A wire network of seven cells at flux 1/2 per square

1 1 1 ·
2 1 3 ·
4 5 6 6
4 7 7 6

Equal digits mark the unit squares of one cell, and thin wires follow the cells' outlines. With f = 1/2 flux quanta per square, bound the lowest eigenvalue λ of (−i d/ds − a)², where a is the vector potential along a wire and junctions are Kirchhoff. In a superconductor, λ sets the Little–Parks shift of Tc.

Bounds are rounded outwards (lower ones down, upper ones up). Percentages come from the printed bounds.

From the picture's lower left corner, the junctions are at A(0, 3), B(3, 3), C(0, 2), D(1, 2), E(2, 2), F(3, 2), G(1, 1), H(2, 1), I(1, 0), J(3, 0). A ring of length P whose flux is δ from an integer costs at least (2πδ/P)². Share out each wire's kinetic energy among rings:

cells enclosed | wires | P | flux | level | share | share×level ≥
3 | BE BF EF | 4 | 1/2 | π²/16 | 1/10 | 0.0616
6 | EF EH FJ HJ | 8 | 3/2 | π²/64 | 3/10 | 0.0462
1, 2 | AB AC BE CD DE | 10 | 5/2 | π²/100 | 1/2 | 0.0493
1, 3 | AB AD BF DE EF | 10 | 5/2 | π²/100 | 1/5 | 0.0197
1, 5 | AB AD BE DG EH GH | 12 | 5/2 | π²/144 | 1/10 | 0.0068
2, 4 | AC AD CI DG GI | 8 | 3/2 | π²/64 | 1/5 | 0.0308
4, 5 | CD CI DE EH GH GI | 8 | 3/2 | π²/64 | 1/10 | 0.0154
5, 7 | DE DG EH GI HJ IJ | 8 | 3/2 | π²/64 | 1/10 | 0.0154
6, 7 | EF EH FJ GH GI IJ | 10 | 5/2 | π²/100 | 3/10 | 0.0296
2, 4, 7 | AC AD CI DG GH HJ IJ | 12 | 5/2 | π²/144 | 3/10 | 0.0205
4, 6, 7 | CD CI DG EF EH FJ GH IJ | 14 | 7/2 | π²/196 | 1/10 | 0.0050
1, 3, 4, 5, 6 | AB AD BF CD CI FJ GH GI HJ | 20 | 11/2 | π²/400 | 1/10 | 0.0024
3, 4, 5, 6, 7 | BE BF CD CI DE FJ IJ | 14 | 9/2 | π²/196 | 1/10 | 0.0050
1, 3, 4, 5, 6, 7 | AB AD BF CD CI FJ IJ | 18 | 13/2 | π²/324 | 1/10 | 0.0030

No wire's shares may exceed 1 in all, and each wire collects share×level from every ring through it. The phase θ is for later.

wire | cells beside it | ℓ | θ = 2πf∫x dy | share used | cost per probability
AB | 1 | 5 | −3π | 1 | 0.0493 + 0.0197 + 0.0068 + 0.0024 + 0.0030 = 0.0812
AC | 2 | 1 | 0 | 1 | 0.0493 + 0.0308 + 0.0205 = 0.1006
AD | 1, 2 | 2 | −π | 1 | 0.0197 + 0.0068 + 0.0308 + 0.0205 + 0.0024 + 0.0030 = 0.0832
BE | 1, 3 | 2 | −2π | 4/5 | 0.0616 + 0.0493 + 0.0068 + 0.0050 = 0.1227
BF | 3 | 1 | −3π | 3/5 | 0.0616 + 0.0197 + 0.0024 + 0.0050 + 0.0030 = 0.0917
CD | 2, 4 | 1 | 0 | 1 | 0.0493 + 0.0154 + 0.0050 + 0.0024 + 0.0050 + 0.0030 = 0.0801
CI | 4 | 3 | 0 | 1 | 0.0308 + 0.0154 + 0.0205 + 0.0050 + 0.0024 + 0.0050 + 0.0030 = 0.0821
DE | 1, 5 | 1 | 0 | 1 | 0.0493 + 0.0197 + 0.0154 + 0.0154 + 0.0050 = 0.1048
DG | 4, 5 | 1 | −π | 4/5 | 0.0068 + 0.0308 + 0.0154 + 0.0205 + 0.0050 = 0.0785
EF | 3, 6 | 1 | 0 | 1 | 0.0616 + 0.0462 + 0.0197 + 0.0296 + 0.0050 = 0.1621
EH | 5, 6 | 1 | −2π | 1 | 0.0462 + 0.0068 + 0.0154 + 0.0154 + 0.0296 + 0.0050 = 0.1184
FJ | 6 | 4 | −8π | 1 | 0.0462 + 0.0296 + 0.0050 + 0.0024 + 0.0050 + 0.0030 = 0.0912
GH | 5, 7 | 1 | 0 | 1 | 0.0068 + 0.0154 + 0.0296 + 0.0205 + 0.0050 + 0.0024 = 0.0797
GI | 4, 7 | 1 | −π | 4/5 | 0.0308 + 0.0154 + 0.0154 + 0.0296 + 0.0024 = 0.0936
HJ | 6, 7 | 2 | −3π | 4/5 | 0.0462 + 0.0154 + 0.0205 + 0.0024 = 0.0845
IJ | 7 | 2 | 0 | 1 | 0.0154 + 0.0296 + 0.0205 + 0.0050 + 0.0050 + 0.0030 = 0.0785

The cheapest wire bounds the whole, so λ ≥ 0.0785, set by DG and IJ. From above, London's trial state has constant modulus. If its phase winds (2, 0, 1, 1, 1, 1, 1) times around the cells, its loop currents 2πj obey Kirchhoff's equations, with lengths as resistances and winding − flux as the source:

10j₁ − 2j₂ − 2j₃ − j₅ = 2 − 2
−2j₁ + 4j₂ − j₄ = −1/2
−2j₁ + 4j₃ − j₆ = 1 − 1/2
−j₂ + 6j₄ − j₅ − j₇ = 1 − 1
−j₁ − j₄ + 4j₅ − j₆ − j₇ = 1 − 1/2
−j₃ − j₅ + 8j₆ − 2j₇ = 1 − 3/2
−j₄ − j₅ − 2j₆ + 6j₇ = 1 − 1

Thus j ≈ (0.0141, −0.1171, 0.1250, 0.0034, 0.1253, −0.0282, 0.0121), and Σj×(right side) ≈ 0.1978. Times 4π², over the total length 29, this gives λ ≤ 0.2693. The windings (3, 0, 0, 1, 0, 2, 1) give the next-lowest value, 0.3069.

Solving on each wire gives an exact count. The levels below k² number Σ⌊kℓ/π⌋ plus the negative pivots of the Hermitian matrix with diagonal Σ cot kℓ and off-diagonals −Σexp(iθ)/sin kℓ.

Here every kℓ is below π, so only the pivots count.

k | pivots, A to J | count
0.3579 | 3.60, 3.31, 3.43, 7.78, 7.36, 2.60, 6.81, 4.42, 2.32, 0.00039 | 0
0.358 | 3.60, 3.31, 3.43, 7.77, 7.35, 2.60, 6.81, 4.42, 2.32, −0.0019 | 1

The count gives 0.128092 ≤ λ ≤ 0.128164. The rings reach 61% of that upper bound, and London's exceeds it by 110%.

The three methods at this and other fields:

flux f | rings' bound, best shares | λ | London's bound | windings
1/20 | 0.0256 | 0.0408 to 0.0409 | 0.0428 | (0, 0, 0, 0, 0, 0, 0)
1/10 | 0.0629 | 0.109 to 0.110 | 0.116 | (1, 0, 0, 0, 0, 0, 0)
1/5 | 0.0355 | 0.0955 to 0.0956 | 0.138 | (1, 0, 0, 1, 0, 1, 0)
3/10 | 0.0694 | 0.136 to 0.137 | 0.192 | (1, 0, 0, 1, 0, 1, 1)
2/5 | 0.0503 | 0.140 to 0.141 | 0.197 | (2, 0, 0, 1, 0, 1, 1)
1/2 | 0.0834 | 0.128092 to 0.128164 | 0.270 | (2, 0, 1, 1, 1, 1, 1)